Choosing N-representability conditions beyond P, Q and G: 7 electrons in 6 orbitals of the isocyanato radical with its N–C bond stretched to 1.70 Å

The isocyanato radical (CNO, SMILES [N]=C=O), with its N–C bond stretched from 1.20 to 1.70 Å. It lies along z. Bond lengths in Å: C–O 1.16. We keep 7 electrons in 6 localized ROHF/def2-SVP orbitals of the doublet, and freeze the other 14. Filled in the mean field: 1 = σ(N–C), 2 = s(N), 3 = px(N). Half filled: 4 = py(N). Empty: 5 = πx*(C–O), 6 = σ*(N–C).

H = Σ h_pq E_pq + ½ Σ (pq|rs)(E_pq E_rs − δ_qr E_ps), where E_pq = a_p†a_q + b_p†b_q, and a and b annihilate up and down electrons. Our bounds are for this finite model, defined by these rounded integrals, with h_pq = h_qp, (pq|rs) = (qp|rs) = (rs|pq) and all others zero. All energies are in millihartree.
h11 = −3427, h22 = −4018, h33 = −3502, h44 = −3587, h55 = −2236, h66 = −3480, h12 = −278, h16 = −466, h26 = −142, h35 = 363
(11|11) = 641, (11|22) = 403, (11|33) = 425, (11|44) = 421, (11|55) = 484, (11|66) = 537, (22|22) = 695, (22|33) = 609, (22|44) = 637, (22|55) = 295, (22|66) = 616, (33|33) = 602, (33|44) = 566, (33|55) = 323, (33|66) = 571, (44|44) = 653, (44|55) = 306, (44|66) = 590, (55|55) = 537, (55|66) = 387, (66|66) = 681
(12|12) = 24, (13|13) = 24, (14|14) = 18, (15|15) = 53, (16|16) = 129, (23|23) = 116, (24|24) = 124, (25|25) = 15, (26|26) = 100, (34|34) = 30, (35|35) = 56, (36|36) = 30, (45|45) = 4, (46|46) = 32, (56|56) = 23
(11|12) = 31, (11|16) = −67, (11|26) = 79, (11|35) = 24, (22|12) = 3, (22|16) = 138, (22|26) = −33, (22|35) = −118, (33|12) = 24, (33|16) = 103, (33|26) = 21, (33|35) = −101, (44|12) = 25, (44|16) = 118, (44|26) = 19, (44|35) = −95, (55|12) = 3, (55|16) = −90, (55|26) = 44, (55|35) = 57, (66|12) = 32, (66|16) = 93, (66|26) = 44, (66|35) = −70
(12|16) = 17, (12|26) = 45, (12|35) = −4, (13|15) = 23, (13|23) = 20, (13|25) = −7, (13|36) = 14, (13|56) = −19, (14|24) = 19, (14|46) = 17, (15|23) = 8, (15|25) = −8, (15|36) = −10, (15|56) = −31, (16|26) = −5, (16|35) = −67, (23|25) = −40, (23|36) = 18, (23|56) = −8, (24|46) = 19, (25|36) = −4, (25|56) = 6, (26|35) = 12, (34|45) = −9, (36|56) = −5

How cheaply can we bound the energy E of the lowest doublet to within 0.5? The variational 2-RDM (two-electron reduced density matrix) lower bound, or bootstrap, is a semidefinite program. Its unknowns are the one- and two-body moments (expectation values), and it minimizes ⟨H⟩ under conditions that the true state meets. The moments that it finds, the minimizer, need not be those of any state. They can be taken real, and averaged over spin rotations and the changes of orbitals' signs that leave H unchanged. For an open shell, averaging over rotations makes the program smaller but the bound weaker. We start with the sum rules ⟨N⟩ = 7, ⟨E_pq N⟩ = 7⟨E_pq⟩ and ⟨S²⟩ = ¾, and with ⟨O†O⟩ ≥ 0 for every O that removes two electrons (the P condition), adds two (Q) or moves one (G). At each step we try further conditions, going on to larger ones, up to a limit, if none gains much. We shortlist them by their results, and from that list keep the cheapest that meets the target, or else the cheapest that gains at least half as much as the best.

For orbital 1, say, n1 = E11, m1 = 2 − n1, q1 = n1 − 1, S1 is its spin, and z1, s1 and d1 project on zero, single and double occupation. A configuration lists the number of electrons in each orbital. The upper bound comes from a trial state, here the lowest doublet eigenvector, at −15101.10. Its main configurations, with their weights rounded down, are 222100 89.1%, 221110 3.9%, 121111 3.6%, 022102 0.67%, 122101 0.64%, 220120 0.58%. Numbers are computed in floating point unless they are called proved. Proved bounds are rounded outwards. Unproved energies and gains can be off by 1 in their last digit, as we round them so that they add up. Working uses the printed numbers, an expectation value given without working uses the unrounded moments, and a 0 may be a small number rounded.

Step 1. P, Q and G give −15114.33, which leaves a gap of 13.23. We show a few of the moments, rounded, in units of 10⁻³. We mostly pick ones that differ a lot from the trial state's, or that a test below depends on.
moment | meaning | trial state | minimizer
d6 | σ*(N–C) doubly occupied | 14 | 20
q4 | excess electrons in py(N) | 0 | 47
s4 | py(N) singly occupied | 1000 | 952
z1 | σ(N–C) empty | 9 | 17
S1·S3 | spin correlation of σ(N–C) and px(N) | −12 | −27
S4·S6 | spin correlation of py(N) and σ*(N–C) | 5 | 18
E61E53 | electrons from σ(N–C) to σ*(N–C) and from px(N) to πx*(C–O) | 329 | 376
Against the trial state, the minimizer changes the terms of H that move no electrons by +12.6. Among the others, it saves most on moving two electrons from σ(N–C) and px(N) to πx*(C–O) and σ*(N–C) (−7.0), then an electron from σ(N–C) to σ*(N–C) (−6.0), then a pair from σ(N–C) to σ*(N–C) (−4.3).

Erdahl's T1 condition is ⟨O†O + OO†⟩ ≥ 0 for any sum O of products of three annihilators. The three-body terms cancel. T2 is like T1, but for products of a creator followed by two annihilators. The negative eigenvalues of the whole T1 matrix, over spin orbitals, add up to −280 in those units, with most weight on products of the orbitals 156 (13%), 146 (12%), 135 (10%) and 346 (9%). Those of T2 add up to −1159, led by 3†16 (5%), 3†15 (5%), 4†15 (5%) and 1†16 (4%).

To find the numbered tests, we scan thousands of simple inequalities at the minimizer, and pick a few that it breaks, favouring short ones with a large estimated gain.

(1) The spin of py(N) can couple to σ*(N–C) only while that holds one electron, and S4·S6 is −¾ in a singlet and ¼ in a triplet. So S4·S6 ≤ ¼ s6.
⟨¼ s6 − S4·S6⟩ = ¼(51) − 18 = −5.25, which is impossible. The trial state gives 6.8. Mixing in 5.25/12.05 ≈ 44% of the trial state would repair it, so alone it can close at most that much of the gap.

(2) The spin of σ(N–C) can't pair fully with px(N) and σ*(N–C) at once. They have spin j ≤ 1, and its product with a spin ½ is at least −(j + 1)/2. So S1·(S3 + S6) ≥ −s1.
⟨s1 + S1·S3 + S1·S6⟩ = 42 + (−27) + (−29) = −14, which is impossible. The trial state gives 5.8.

T2′ extends T2 by letting each of its two squares add its own single annihilators, on any of the same orbitals, to O. Braces limit O to some orbitals. Three sets in braces give the orbitals for each of O's three factors. We can ask that a few orbitals have a positive reduced density matrix, with only the electron numbers and spins that the other orbitals can complete. Its higher moments are new unknowns, shared with any other condition on those orbitals.
A condition's cost is its number of Lagrange multipliers: one for an equation or inequality, and r(r + 1)/2 for each spin block with r rows, which makes 2034 for P, Q and G. Its least eigenvalue is that of its matrix at the current minimizer, in the moments' units, with a row for each distinct product of operators. Its gain is the rise in the bound when we add it and solve again. A density matrix has a row for each allowed state. Higher moments are chosen to make the least eigenvalue as large as possible, even where kept conditions share them.
To search for good orbitals for a type of condition, we estimate the gains of many choices, solve with up to three of the most promising, and list the best. Other candidates may just take the orbitals of a numbered test. In all we solve with 14 conditions, and list 7.
condition | cost | least eigenvalue | gain
(1) alone | 1 | – | 0.24
density matrix of {4,6} | 15 | −2.7 | 0.33
T2 on {2,3} | 39 | −1.6 | 0.05
density matrix of {1,3,6} | 104 | −0.66 | 1.30
T1 on {1,3,5,6} | 220 | −13 | 3.42
T1 on {1,6}{3,4,5,6}{3,4,5,6} | 451 | −16 | 4.51
T2′ on {1,3,6}†{4}{1,3,5} | 451 | −20 | 2.09
We keep T1 on {1,3,5,6}, and the gap falls to 9.81.

Step 2. The unit is now 10⁻⁴.
moment | meaning | trial state | minimizer
q4 | excess electrons in py(N) | 0 | 420
s4 | py(N) singly occupied | 10000 | 9566
m1n6 | holes in σ(N–C) times electrons in σ*(N–C) | 765 | 1016
S4·S6 | spin correlation of py(N) and σ*(N–C) | 51 | 171
E61 | an electron from σ(N–C) to σ*(N–C) | 1299 | 1362

The negative eigenvalues of T1 add up to −1905, led by 146 (17%), 345 (15%), 346 (10%) and 126 (8%). Those of T2 add up to −7471, led by 3†16 (5%), 4†16 (4%), 6†16 (4%) and 1†34 (4%).

(3) An odd number of electrons in σ(N–C), s(N), py(N) and σ*(N–C) leaves a net spin. With Y = m1 + m2 − q4 − n6 and T = S1 + S2 − S4 + S6, Y + 2Tz is odd, so its square is at least 1, and averaging over rotations gives 3Y² + 4T² ≥ 3.
⟨Y²⟩ = ⟨1 + m1 + m2 + n6 + 2 z1 + 2 z2 − s4 + 2 d6 + 2 m1m2 − 2 m1q4 − 2 m1n6 − 2 m2q4 − 2 m2n6 + 2 q4n6⟩ = 10000 + 740 + 211 + 862 + 2(121) + 2(78) − 9566 + 2(196) + 2(106) − 2(48) − 2(1016) − 2(61) − 2(355) + 2(46) = 381
⟨T²⟩ = ⟨¾ s1 + ¾ s2 + ¾ s4 + ¾ s6 + 2 S1·S2 − 2 S1·S4 + 2 S1·S6 − 2 S2·S4 + 2 S2·S6 − 2 S4·S6⟩ = ¾(498) + ¾(56) + ¾(9566) + ¾(471) + 2(−1) − 2(−6) + 2(−312) − 2(36) + 2(−42) − 2(171) ≈ 6831
⟨3Y² + 4T² − 3⟩ = 3(381) + 4(6831) − 30000 = −1533, which is impossible. The trial state gives 1181. So alone it can close at most 1533/2714 ≈ 56% of the gap.

(4) This tests the spins and occupations of σ(N–C), py(N) and σ*(N–C) with the T2′ operators u = E64a6, v = a1E14 and w = n6a4, writing (u,v) for ⟨u†v + vu†⟩.
(u,u) = ⟨n6 − d6 − 2 S4·S6⟩ = 862 − 196 − 2(171) = 324
(v,v) = ⟨m1 − z1 − 2 S1·S4⟩ = 740 − 121 − 2(−6) = 631
(w,w) = ⟨n6 + 2 d6⟩ = 862 + 2(196) = 1254
(u,v) = ⟨−¼ m1n6 + S1·S6⟩ = −¼(1016) + (−312) = −566
(u,w) = ⟨−½ n6 − d6⟩ = −½(862) − 196 = −627
(v,w) = ⟨½ m1n6⟩ = ½(1016) = 508
For O = 4u + 2v + w, (O,O) = 16(324) + 4(631) + 1254 + 16(−566) + 8(−627) + 4(508) = −3078, which is impossible. The trial state gives 2061. So alone it can close at most 3078/5139 ≈ 60% of the gap.

We solve with 14 conditions, and list 7.
condition | cost | least eigenvalue | gain
(4) alone | 1 | – | 0.43
(3) alone | 1 | – | 0.29
T2 on {2,4} | 39 | −21 | 0.07
density matrix of {1,4,6} | 104 | −16 | 1.07
T2′ on {1,6}†{4}{1,6} | 115 | −182 | 0.97
T1 on {1,2,4,6} | 220 | −183 | 1.22
T2′ on {1,2,6}†{4}{1,2,6} | 396 | −217 | 1.78
We keep the density matrix of {1,4,6}, and the gap falls to 8.74.

Step 3.
moment | meaning | trial state | minimizer
q4 | excess electrons in py(N) | 0 | 375
s4 | py(N) singly occupied | 10000 | 9593
m1n6 | holes in σ(N–C) times electrons in σ*(N–C) | 765 | 964
S3·S6 | spin correlation of px(N) and σ*(N–C) | 80 | 121
E61 | an electron from σ(N–C) to σ*(N–C) | 1299 | 1362

The negative eigenvalues of T1 add up to −1484, led by 345 (21%), 126 (12%), 346 (7%) and 145 (7%). Those of T2 add up to −6281, led by 3†16 (5%), 6†16 (4%), 6†35 (4%) and 5†16 (4%).

(5) This tests the amplitude for moving an electron from σ(N–C) to s(N) with the T2 operators u = E36a1, v = E32a6, w = E65a6 and x = n6a5.
(u,u) = ⟨m1 − ½ m1m3 − ½ m1n6 + ½ m3n6 − 2 S3·S6⟩ = 19
(v,v) = ⟨m2 − ½ m2m3 − ½ m2n6 + ½ m3n6 − 2 S2·S3⟩ = 230
(w,w) = ⟨n6 − d6 − 2 S5·S6⟩ = 988
(x,x) = ⟨n6 + 2 d6⟩ = 1174
(u,v) = ⟨½ E21 − ½ E23E31 + ½ E61E26⟩ = −115
(u,w) = ⟨−½ E13E65⟩ = −145
(u,x) = ⟨−½ E63E15⟩ = −27
(v,w) = ⟨E23E65⟩ = −117
(v,x) = ⟨−½ E23E65⟩ = 58
(w,x) = ⟨−½ n6 − d6⟩ = −587
For O = 7u + 3v + 2w + x, (O,O) = 49(19) + 9(230) + 4(988) + 1174 + 42(−115) + 28(−145) + 14(−27) + 12(−117) + 6(58) + 4(−587) = −4545, which is impossible. The trial state gives 4793.

We solve with 20 conditions, and list 9.
condition | cost | least eigenvalue | gain
(5) with any coefficients | 10 | −73 | 0.20
T1 on {4}{3,5}{3,5} | 11 | −154 | 0.90
T2 on {1,2} | 39 | −11 | 0.05
T2 on {3,6}†{6}{1,2,5} | 99 | −49 | 0.60
density matrix of {3,4,5} | 104 | −13 | 0.97
T1 on {1,3,4,5} | 220 | −155 | 0.91
density matrix of {1,3,5,6} | 846 | −1.6 | 3.14
T1 on {1,2,3,5,6} | 875 | −56 | 2.16
T2 on {2,3,6}†{1,2,6}{1,5,6} | 1074 | −63 | 1.40
We keep the density matrix of {1,3,5,6}, and the gap falls to 5.60.

Step 4.
moment | meaning | trial state | minimizer
q4 | excess electrons in py(N) | 0 | 164
s4 | py(N) singly occupied | 10000 | 9825
S3·S4 | spin correlation of px(N) and py(N) | 152 | 223
S4·S5 | spin correlation of py(N) and πx*(C–O) | −231 | −158
E61 | an electron from σ(N–C) to σ*(N–C) | 1299 | 1377
Against the trial state, the minimizer changes the terms of H that move no electrons by +12.8. Among the others, it saves most on moving an electron from σ(N–C) to σ*(N–C) (−3.6), then two electrons from σ(N–C) and px(N) to πx*(C–O) and σ*(N–C) (−3.5), then an electron from px(N) to πx*(C–O) (−2.5).

The negative eigenvalues of T1 add up to −982, led by 345 (26%), 346 (10%), 126 (8%) and 156 (7%). Those of T2 add up to −4228, led by 3†35 (4%), 5†45 (4%), 3†34 (4%) and 3†26 (4%).

(6) While py(N) holds one electron, the other orbitals have spin 0 or 1, to make ½ in all. Then S4·S = ½(S² + S4² − (S − S4)²) is ¾ or −¼. So S4·S ≤ ¾ s4.
⟨S4·S⟩ = ⟨¾ s4 + S1·S4 + S2·S4 + S3·S4 + S4·S5 + S4·S6⟩ = ¾(9825) + (−103) + 3 + 223 + (−158) + 84 ≈ 7418
⟨¾ s4 − S4·S⟩ = ¾(9825) − 7418 ≈ −49, which is impossible. The trial state gives 106. So alone it can close at most 49/155 ≈ 32% of the gap.

Three-positivity is ⟨O†O⟩ ≥ 0 for every O with terms of degree one and three, with the three-body moments as new unknowns.
We solve with 19 conditions, and list 10.
condition | cost | least eigenvalue | gain
(6) alone | 1 | – | 0.05
(6) for every choice of orbitals | 6 | – | 0.05
T2 on {3,4,5} | 423 | −151 | 0.47
density matrix of {3,4,5,6} | 846 | −4.0 | 1.31
T1 on {1,2,3,5,6} | 875 | −32 | 1.31
T1 on {1,3,4,5,6} | 875 | −137 | 0.93
T2′ on {1,3,5,6}†{4}{1,3,5,6} | 1039 | −159 | 0.82
three-positivity on {3,4,5} | 1094 | −80 | 0.82
T2 on {1,2,3,5,6}†{4}{1,2,3,5,6} | 1600 | −150 | 1.67
all of T1 | 2695 | −142 | 2.45
We keep the density matrix of {3,4,5,6}, and the gap falls to 4.29.

Step 5.
moment | meaning | trial state | minimizer
q4 | excess electrons in py(N) | 0 | 104
s4 | py(N) singly occupied | 10000 | 9892
q4n6 | excess electrons in py(N) times electrons in σ*(N–C) | 0 | 114
E61 | an electron from σ(N–C) to σ*(N–C) | 1299 | 1356
E61E53 | electrons from σ(N–C) to σ*(N–C) and from px(N) to πx*(C–O) | 3285 | 3476

The negative eigenvalues of T1 add up to −343, led by 156 (10%), 146 (10%), 256 (10%) and 166 (9%). Those of T2 add up to −2131, led by 1†26 (6%), 2†16 (4%), 6†16 (4%) and 2†13 (4%).

We solve with 6 conditions, and list 3.
condition | cost | least eigenvalue | gain
density matrix of {1,2,4,6} | 846 | −1.2 | 2.37
T2 on {1,2,4,6} | 2380 | −36 | 0.84
all of T1 | 2695 | −32 | 1.21
We keep the density matrix of {1,2,4,6}, and the gap falls to 1.92.

Step 6.
moment | meaning | trial state | minimizer
m3 | holes in px(N) | 968 | 1040
S1·S4 | spin correlation of σ(N–C) and py(N) | −79 | −109
S4·S6 | spin correlation of py(N) and σ*(N–C) | 51 | 75
E61 | an electron from σ(N–C) to σ*(N–C) | 1299 | 1339
E61E53 | electrons from σ(N–C) to σ*(N–C) and from px(N) to πx*(C–O) | 3285 | 3442

The negative eigenvalues of T1 add up to −53, led by 356 (14%), 156 (12%), 256 (9%) and 255 (7%). Those of T2 add up to −333, led by 2†25 (8%), 2†23 (6%), 3†16 (6%) and 1†16 (5%).

Doublet or quartet limits O to that spin.
We solve with 11 conditions, and list 7.
condition | cost | least eigenvalue | gain
density matrix of {1,2,5,6} | 846 | −0.17 | 0.53
all of T1 | 2695 | −9.6 | 0.14
T2′ on {1,2,6}†{3,5,6}{1,2,3,5} | 2863 | −13 | 0.13
T2′ on {2,3,5,6} | 2928 | −8.5 | 0.04
quartet T2 | 4095 | −6.8 | 0.11
T2 on {1,2,3,5,6}†{1,3,5,6}{1,2,3,5,6} | 8535 | −16 | 0.35
T2′ on {1,2,3,5,6} | 10455 | −24 | 0.63
We keep the density matrix of {1,2,5,6}, and the gap falls to 1.39.

Step 7.
moment | meaning | trial state | minimizer
S1·S4 | spin correlation of σ(N–C) and py(N) | −79 | −106
S3·S4 | spin correlation of px(N) and py(N) | 152 | 180
S4·S6 | spin correlation of py(N) and σ*(N–C) | 51 | 73
E61 | an electron from σ(N–C) to σ*(N–C) | 1299 | 1340
E61E53 | electrons from σ(N–C) to σ*(N–C) and from px(N) to πx*(C–O) | 3285 | 3396
Against the trial state, the minimizer changes the terms of H that move no electrons by +4.47. Among the others, it saves most on moving an electron from σ(N–C) to σ*(N–C) (−1.74), then two electrons from σ(N–C) and px(N) to πx*(C–O) and σ*(N–C) (−1.56), then an electron from px(N) to πx*(C–O) (−0.58).

The negative eigenvalues of T2 add up to −196, led by 2†25 (9%), 2†23 (6%), 3†16 (5%) and 1†25 (4%).

We solve with 4 conditions, and list 3.
condition | cost | least eigenvalue | gain
density matrix of {1,2,3,5} | 846 | −0.20 | 0.26
three-positivity on {1,2,3,5,6} | 21330 | −13 | 0.92
all of T2 | 27531 | −14 | 0.49
We keep three-positivity on {1,2,3,5,6}, and the gap falls to 0.47.

These seven additions cost 25038, and meet the target. Leaving out each addition in turn would lose 0.00, 0.00, 0.01, 0.52, 0.52, 0.00 and 0.92. So the density matrix of {1,2,5,6}, the costliest that the target can spare, could now be dropped, which would save 846 and leave a gap of 0.47. For comparison, P, Q and G would leave 4.84 with all of T1 at a cost of 2695, or 0.92 with all of T2′ at a cost of 30201.

For the member of the multiplet with Sz = S, which S₊ annihilates, instead of the average over rotations, P, Q and G alone would cost 5772 and leave an energy gap of 7.03.

For the conditions that we kept, the Lagrange multipliers write H as a constant plus terms with nonnegative expectation values (a sum-of-squares certificate, too long to print). Rounding them and the trial state, checking in exact arithmetic and rounding the result outwards proves −15101.57 ≤ E ≤ −15101.10.
Evaluating the certificate in the trial state shows where the remaining gap is, rounded so as to add up: 0.20 in G, 0.01 in the density matrix of {1,3,5,6}, 0.07 in the density matrix of {3,4,5,6}, 0.15 in the density matrix of {1,2,4,6} and 0.04 in three-positivity on {1,2,3,5,6}. The other conditions have under 0.01 each.